Closing an energy window from both sides: 7 electrons in 6 orbitals of the chloromethyl radical

The chloromethyl radical (CH₂Cl, SMILES [CH2]Cl). Bond lengths in Å: C–H3, C–H4 1.07. We keep 7 electrons in 6 localized ROHF/cc-pVDZ orbitals of the doublet, and freeze the other 18. Filled in the mean field: 1 = σ(C–H3), 2 = σ(C–H4), 3 = p(Cl). Half filled: 4 = p(C). Empty: 5 = σ*(C–H3), 6 = σ*(C–H4).

H = Σ h_pq E_pq + ½ Σ (pq|rs)(E_pq E_rs − δ_qr E_ps), where E_pq = a_p†a_q + b_p†b_q, and a and b annihilate up and down electrons. Our bounds are for this finite model, defined by these rounded integrals, with h_pq = h_qp, (pq|rs) = (qp|rs) = (rs|pq) and all others zero. Repulsion integrals under 8 were replaced by their mean field. All energies are in millihartree.
h11 = −3191, h22 = −3191, h33 = −2310, h44 = −2749, h55 = −2253, h66 = −2253, h12 = −143, h15 = −348, h16 = −3, h25 = −3, h26 = −348, h34 = −249, h56 = −20
(11|11) = 713, (11|22) = 398, (11|33) = 255, (11|44) = 470, (11|55) = 644, (11|66) = 404, (22|22) = 713, (22|33) = 255, (22|44) = 470, (22|55) = 404, (22|66) = 644, (33|33) = 502, (33|44) = 312, (33|55) = 253, (33|66) = 253, (44|44) = 518, (44|55) = 453, (44|66) = 453, (55|55) = 639, (55|66) = 407, (66|66) = 639
(12|12) = 12, (14|14) = 44, (15|15) = 151, (16|16) = 20, (24|24) = 44, (25|25) = 20, (26|26) = 151, (34|34) = 40, (45|45) = 26, (46|46) = 26, (56|56) = 20
(11|12) = 12, (11|15) = 13, (11|16) = −15, (11|25) = 30, (11|26) = 94, (11|34) = 64, (22|12) = 12, (22|15) = 94, (22|16) = 30, (22|25) = −15, (22|26) = 13, (22|34) = 64, (33|15) = 36, (33|16) = −12, (33|25) = −12, (33|26) = 36, (33|34) = −52, (33|56) = −17, (44|12) = 16, (44|15) = 100, (44|26) = 100, (44|34) = 65, (44|56) = −13, (55|16) = −13, (55|25) = 23, (55|26) = 97, (55|34) = 61, (55|56) = −8, (66|15) = 97, (66|16) = 23, (66|25) = −13, (66|34) = 61, (66|56) = −8
(12|15) = 12, (12|16) = 12, (12|25) = 12, (12|26) = 12, (12|56) = 10, (13|14) = 10, (14|24) = 23, (14|45) = 28, (14|46) = 15, (15|25) = −8, (15|26) = 38, (15|34) = 19, (15|56) = −12, (16|25) = 9, (16|26) = −8, (16|56) = 15, (23|24) = 10, (24|45) = 15, (24|46) = 28, (25|56) = 15, (26|34) = 19, (26|56) = −12, (45|46) = 10

We want a narrow window on the energy E of the lowest doublet. Is the lower bound or the trial state more at fault? The variational 2-RDM (two-electron reduced density matrix) lower bound, or bootstrap, is a semidefinite program. Its unknowns are the one- and two-body moments (expectation values), and it minimizes ⟨H⟩ under conditions that the true state meets. The moments that it finds, the minimizer, need not be those of any state. They can be taken real, and averaged over spin rotations and the changes of orbitals' signs that leave H unchanged. For an open shell, averaging over rotations makes the program smaller but the bound weaker. We start with the sum rules ⟨N⟩ = 7, ⟨E_pq N⟩ = 7⟨E_pq⟩ and ⟨S²⟩ = ¾, and with ⟨O†O⟩ ≥ 0 for every O that removes two electrons (the P condition), adds two (Q) or moves one (G). At each step we try further conditions, going on to larger ones, up to a limit, if none gains much. We shortlist them by their results, and from that list keep the cheapest that gains at least two thirds as much as the best. We then try some larger trial states, and take the smallest that would gain more than that condition did. As if full CI were out of reach, we allow at most 178 coefficients.

For orbital 1, say, α1 = a1†a1, β1 = b1†b1, α1′ = 1 − α1, n1 = E11, m1 = 2 − n1, q1 = n1 − 1, S1 is its spin, and z1, s1 and d1 project on zero, single and double occupation. A configuration lists the number of electrons in each orbital. The upper bound comes from a cheap configuration-interaction (CI) trial state, here CI in the configurations 222100, 022120, 202102, 112111, 122110 and 212101, at −12251.359. Its main configurations, with their weights rounded down, are 222100 98.1%, 022120 0.67%, 202102 0.67%, 122110 0.21%, 212101 0.21%, 112111 0.09%. We start from the minimizer's likeliest configuration, and add others, now and later, in order of their gains in perturbation theory. Numbers are computed in floating point unless they are called proved. Proved bounds are rounded outwards. Unproved energies and gains can be off by 1 in their last digit, as we round them so that they add up. Working uses the printed numbers, an expectation value given without working uses the unrounded moments, and a 0 may be a small number rounded.

Step 1. P, Q and G give −12259.051, which leaves a gap of 7.692. We show a few of the moments, rounded, in units of 10⁻⁴. We mostly pick ones that differ a lot from the trial state's, or that a test below depends on.
moment | meaning | trial state | minimizer
m1n6 | holes in σ(C–H3) times electrons in σ*(C–H4) | 9 | 91
m2n6 | holes in σ(C–H4) times electrons in σ*(C–H4) | 302 | 400
n5n6 | electrons in σ*(C–H3) times electrons in σ*(C–H4) | 9 | 103
E51² | a pair from σ(C–H3) to σ*(C–H3) | −1632 | −1858
E62² | a pair from σ(C–H4) to σ*(C–H4) | −1632 | −1858
E42E54 | electrons from σ(C–H4) to p(C) and from p(C) to σ*(C–H3) | 0 | −527
E45E64 | electrons from σ*(C–H3) to p(C) and from p(C) to σ*(C–H4) | 0 | 69
Against the trial state, the minimizer changes the terms of H that move no electrons by +7.48. Among the others, it saves most on moving a pair from σ(C–H3) to σ*(C–H3) (−3.42), then a pair from σ(C–H4) to σ*(C–H4) (−3.42), then an electron from σ(C–H3) to σ*(C–H4) (−1.61).

Erdahl's T1 condition is ⟨O†O + OO†⟩ ≥ 0 for any sum O of products of three annihilators. The three-body terms cancel. T2 is like T1, but for products of a creator followed by two annihilators. The negative eigenvalues of the whole T1 matrix, over spin orbitals, add up to −660 in those units, with most weight on products of the orbitals 145 (24%), 246 (24%), 125 (8%) and 126 (8%). Those of T2 add up to −2937, led by 5†45 (7%), 6†46 (7%), 1†14 (5%) and 2†24 (5%).

To find the numbered tests, we scan thousands of simple inequalities at the minimizer, and pick a few that it breaks, favouring short ones with a large estimated gain.

(1) This tests the amplitude for moving an electron from σ(C–H4) to σ*(C–H4) with the T1 operators u = a2b4a6, v = a2a4b5 and w = a4a6b6, writing (u,v) for ⟨u†v + vu†⟩.
(u,u) = ⟨α2β4α6 + α2′β4′α6′⟩ = ⟨¼ m2 + ¼ n6 − ¼ m2q4 − ¼ m2n6 + ¼ q4n6 − ⅓ S2·S4 + ⅓ S2·S6 − ⅓ S4·S6⟩ = ¼(204) + ¼(204) − ¼(−8) − ¼(400) + ¼(−12) − ⅓(0) + ⅓(−1) − ⅓(−4) = 2
(v,v) = ⟨α2α4β5 + α2′α4′β5′⟩ = ⟨¼ m2 + ¼ n5 − ¼ m2q4 − ¼ m2n5 + ¼ q4n5 + ⅓ S2·S4 − ⅓ S2·S5 − ⅓ S4·S5⟩ = ¼(204) + ¼(204) − ¼(−8) − ¼(91) + ¼(−12) + ⅓(0) − ⅓(3) − ⅓(−4) ≈ 79
(w,w) = ⟨α4α6β6 + α4′α6′β6′⟩ = ⟨½ − ½ q4 − ½ n6 + d6 + ½ q4n6⟩ = 5000 − ½(9) − ½(204) + 101 + ½(−12) = 4988.5
(u,v) = ⟨−a6†b4†b5a4⟩ = ⟨−⅙ E65 − ⅙ E65q4 − ⅓ E45E64⟩ = −⅙(4) − ⅙(23) − ⅓(69) = −27.5
(u,w) = ⟨−a4†b6†b4a2⟩ = ⟨−⅙ E62 − ⅙ E62q4 − ⅓ E42E64⟩ = −⅙(−20) − ⅙(−2) − ⅓(−781) = 264
(v,w) = ⟨−a6†b6†b5a2⟩ = ⟨−½ E62E65⟩ = −½(6) = −3
For O = 19u + 5v − w, (O,O) = 361(2) + 25(79) + 4988.5 + 190(−27.5) − 38(264) − 10(−3) = −7541.5, which is impossible. The trial state gives 4606.

(2) This tests the amplitude for moving an electron from σ(C–H4) to σ*(C–H4) with the T2 operators u = E42a6, v = E42a2 and w = E45a6.
(u,u) = ⟨½ m2 + ½ n6 + ½ m2q4 − ½ m2n6 − ½ q4n6 − 2 S2·S4⟩ = ½(204) + ½(204) + ½(−8) − ½(400) − ½(−12) − 2(0) = 6
(v,v) = ⟨½ − ½ m2 − ½ q4 + z2 + ½ m2q4⟩ = 5000 − ½(204) − ½(9) + 97 + ½(−8) = 4986.5
(w,w) = ⟨1 + q4 − ½ n5 − ½ n6 − ½ q4n5 − ½ q4n6 + ½ n5n6 − 2 S4·S5⟩ = 10000 + 9 − ½(204) − ½(204) − ½(−12) − ½(−12) + ½(103) − 2(−4) = 9876.5
(u,v) = ⟨−½ E62m2 − ½ E62q4 − ½ E42E64⟩ = −½(2) − ½(−2) − ½(−781) = 390.5
(u,w) = ⟨½ E52n6 + E42E54⟩ = ½(2) + (−527) = −526
(v,w) = ⟨½ E52E62⟩ = ½(12) = 6
For O = 20u − 2v + w, (O,O) = 400(6) + 4(4986.5) + 9876.5 − 80(390.5) + 40(−526) − 4(6) = −20081.5, which is impossible. The trial state gives 19923.

Braces limit O to some orbitals. Three sets in braces give the orbitals for each of O's three factors. Doublet or quartet limits O to that spin.
A condition's cost is its number of Lagrange multipliers: one for an equation or inequality, and r(r + 1)/2 for each spin block with r rows, which makes 2034 for P, Q and G. Its least eigenvalue is that of its matrix at the current minimizer, in the moments' units, with a row for each distinct product of operators. Its gain is the rise in the bound when we add it and solve again.
To search for good orbitals for a type of condition, we estimate the gains of many choices, solve with up to three of the most promising, and list the best. Other candidates may just take the orbitals of a numbered test. In all we solve with 9 conditions, and list 6.
condition | cost | least eigenvalue | gain
T2 on {4}†{2,5}{2,6} | 34 | −31 | 0.666
T1 on {4}{2,6}{5,6} | 34 | −41 | 1.023
T1 on {2,4,6} | 37 | −32 | 0.593
T2 on {2,6}†{2,4}{4,6} | 126 | −41 | 0.677
T1 on {4}{1,2,5,6}{1,2,5,6} | 157 | −57 | 3.591
quartet T2 on {1,2,6}†{1,5,6}{2,5,6} | 171 | −20 | 0.679
We keep T1 on {4}{1,2,5,6}{1,2,5,6}, and the gap falls to 4.101.

We can also lower the upper bound. The trial state has 12 coefficients, one for each spin-adapted configuration, and we try some with more.
trial state | coefficients | fall in energy
the same CI with 121210 and 211201 added | 16 | 0.747
the same CI with 121210, 211201, 112120 and 112102 added | 20 | 1.253
the same CI with 121210, 211201, 112120, 112102, 212110, 122101, 002122, 202120 and 022102 added | 27 | 2.203
CI with at most one singly occupied orbital | 60 | −4.766
The condition gained more, so the trial state stays.

Step 2. The unit is now 10⁻⁵.
moment | meaning | trial state | minimizer
m1n6 | holes in σ(C–H3) times electrons in σ*(C–H4) | 91 | 720
m2n5 | holes in σ(C–H4) times electrons in σ*(C–H3) | 91 | 720
m3q4 | holes in p(Cl) times excess electrons in p(C) | 0 | 65
S1·S6 | spin correlation of σ(C–H3) and σ*(C–H4) | 22 | 124
E51² | a pair from σ(C–H3) to σ*(C–H3) | −16320 | −17369

The negative eigenvalues of T1 add up to −1589, led by 156 (17%), 256 (17%), 125 (11%) and 126 (11%). Those of T2 add up to −7531, led by 1†14 (5%), 2†24 (5%), 1†26 (4%) and 2†15 (4%).

(3) The spin of σ(C–H3) can couple to σ*(C–H4) only while that holds one electron, and S1·S6 is −¾ in a singlet and ¼ in a triplet. So S1·S6 ≤ ¼ s6.
⟨¼ s6 − S1·S6⟩ = ¼(249) − 124 ≈ −62, which is impossible. The trial state gives 54.

(4) X = m3 − q4, or 3 less the electrons in p(Cl) and p(C), takes integer values, so X² ≥ X.
⟨X⟩ = ⟨m3 − q4⟩ = 79 − 26 = 53
⟨X²⟩ = ⟨1 + m3 + 2 z3 − s4 − 2 m3q4⟩ = 100000 + 79 + 2(3) − 99946 − 2(65) = 9
⟨½X(X − 1)⟩ = ½(9) − ½(53) = −22, which is impossible. The trial state gives 0.

T2′ extends T2 by letting each of its two squares add its own single annihilators, on any of the same orbitals, to O. We can ask that a few orbitals have a positive reduced density matrix, with only the electron numbers and spins that the other orbitals can complete. Its higher moments are new unknowns, shared with any other condition on those orbitals. A density matrix has a row for each allowed state. Higher moments are chosen to make the least eigenvalue as large as possible, even where kept conditions share them.
We solve with 32 conditions, and list 9. From a long list like this one we also drop some at random, but never the best of all.
condition | cost | least eigenvalue | gain
(4) for every choice of orbitals | 15 | – | 0.021
density matrix of {3,4} | 15 | −2.8 | 0.021
density matrix of {1,6} | 15 | −37 | 0.036
(3) for every choice of orbitals | 30 | – | 0.037
T1 on {4}{2,6}{5,6} | 34 | 8.5 | 0.000
density matrix of {1,2,5,6} | 846 | −6.0 | 1.246
T1 on {1,2,4,5,6} | 875 | −172 | 0.774
T2′ on {1,2,5,6}†{1,5,6}{1,2,5,6} | 2646 | −246 | 0.734
all of T1 | 2695 | −172 | 0.923
The last addition has cut the gain of T1 on {4}{2,6}{5,6} from 1.023 to 0.000. We keep the density matrix of {1,2,5,6}, and the gap falls to 2.855.

trial state | coefficients | fall in energy
the same CI with 121210 and 211201 added | 16 | 0.747
the same CI with 121210, 211201, 112120, 112102, 212110, 122101, 002122, 202120 and 022102 added | 27 | 2.203
CI with a fixed number of electrons in each group of orbitals (2 in {1,5}, 2 in {2,6}, 3 in {3,4}) | 34 | 1.079
CISDT (up to three electrons moved from 222100) | 172 | 2.176
We move to the same CI with 121210, 211201, 112120, 112102, 212110, 122101, 002122, 202120 and 022102 added, at −12253.562, and the gap falls to 0.652.

Step 3.
moment | meaning | trial state | minimizer
m3 | holes in p(Cl) | 51 | 112
s4 | p(C) singly occupied | 99949 | 99896
S3·S5 | spin correlation of p(Cl) and σ*(C–H3) | 0 | 14
E51² | a pair from σ(C–H3) to σ*(C–H3) | −16677 | −16957
E54E64 | electrons from p(C) to σ*(C–H3) and from p(C) to σ*(C–H4) | 0 | −62
Against the trial state, the minimizer changes the terms of H that move no electrons by +1.55. Among the others, it saves most on moving a pair from σ(C–H3) to σ*(C–H3) (−0.42), then a pair from σ(C–H4) to σ*(C–H4) (−0.42), then an electron from σ*(C–H3) to σ*(C–H4) (−0.22).

The negative eigenvalues of T1 add up to −516, led by 145 (15%), 246 (15%), 356 (12%) and 144 (7%). Those of T2 add up to −1608, led by 1†14 (7%), 2†24 (7%), 5†45 (6%) and 6†46 (6%).

(5) While p(Cl) holds one electron, the other orbitals have spin 0 or 1, to make ½ in all. Then S3·S = ½(S² + S3² − (S − S3)²) is ¾ or −¼. So S3·S ≤ ¾ s3.
⟨S3·S⟩ = ⟨¾ s3 + S1·S3 + S2·S3 + S3·S4 + S3·S5 + S3·S6⟩ = ¾(112) + 14 + 14 + 2 + 14 + 14 = 142
⟨¾ s3 − S3·S⟩ = ¾(112) − 142 = −58, which is impossible. The trial state gives 0.

(6) This tests the amplitude for moving two electrons from p(C) to σ*(C–H3) and σ*(C–H4) with the T2′ operators u = E54a4, v = m3a6 and w = q4a6.
(u,u) = ⟨½ + ½ q4 − ½ s4 − ½ q4n5⟩ = 50000 + ½(97) − ½(99896) − ½(88) = 56.5
(v,v) = ⟨m3 + 2 z3⟩ = 112 + 2(0) = 112
(w,w) = ⟨1 − s4⟩ = 100000 − 99896 = 104
(u,v) = 0
(u,w) = ⟨−E54E64⟩ = 62
(v,w) = ⟨m3q4⟩ = 101
For O = u + v − w, (O,O) = 56.5 + 112 + 104 + 2(0) − 2(62) − 2(101) = −53.5, which is impossible. The trial state gives 38.

We solve with 15 conditions, and list 9.
condition | cost | least eigenvalue | gain
(5) alone | 1 | – | 0.043
(5) for every choice of orbitals | 6 | – | 0.043
T2′ on {3,4,5}†{3,4}{4,6} | 480 | −4.0 | 0.009
T1 on {4,5,6}{4,5,6}{1,2,3,4} | 616 | −32 | 0.024
density matrix of {3,4,5,6} | 846 | −1.8 | 0.045
T1 on {1,2,4,5,6} | 875 | −30 | 0.026
T2′ on {1,2,5,6}†{4}{1,2,5,6} | 1039 | −44 | 0.241
quartet T2 on {1,2,5,6}†{1,3,4,5,6}{2,3,4,5,6} | 1830 | −36 | 0.138
all of T1 | 2695 | −51 | 0.099
We keep T2′ on {1,2,5,6}†{4}{1,2,5,6}, and the gap falls to 0.411.

trial state | coefficients | fall in energy
the same CI with 012121 and 102112 added | 31 | 0.091
the same CI with 012121, 102112, 202111, 022111, 221200, 011221, 101212, 102121 and 012112 added | 44 | 0.205
CISD (up to two electrons moved from 222100) | 87 | −0.133
multireference CISD (up to two electrons moved from 222100, 022120 or 202102) | 168 | 0.206
The condition gained more, so the trial state stays.

We stop here, as the conditions' gains have become small next to their total so far.

These three additions cost 2042. Leaving out each addition in turn would lose 0.000, 1.106 and 0.241. So T1 on {4}{1,2,5,6}{1,2,5,6} could now be dropped. For comparison, with the last trial state, P, Q and G would leave 0.975 with all of T1 at a cost of 2695, or 0.256 with all of T2′ at a cost of 30201.

For the member of the multiplet with Sz = S, which S₊ annihilates, instead of the average over rotations, P, Q and G alone would cost 5772 and leave an energy gap of 1.319.

For the conditions that we kept, the Lagrange multipliers write H as a constant plus terms with nonnegative expectation values (a sum-of-squares certificate, too long to print). Rounding them and the trial state, checking in exact arithmetic and rounding the result outwards proves −12253.974 ≤ E ≤ −12253.562.
Evaluating the certificate in the trial state shows where the remaining gap is, rounded so as to add up: 0.018 in P, 0.066 in Q, 0.215 in G, 0.075 in the density matrix of {1,2,5,6} and 0.037 in T2′ on {1,2,5,6}†{4}{1,2,5,6}. The other condition has under 0.001. Full CI, which is affordable here, gives −12253.771, so 0.209 of the gap is the trial state's own error.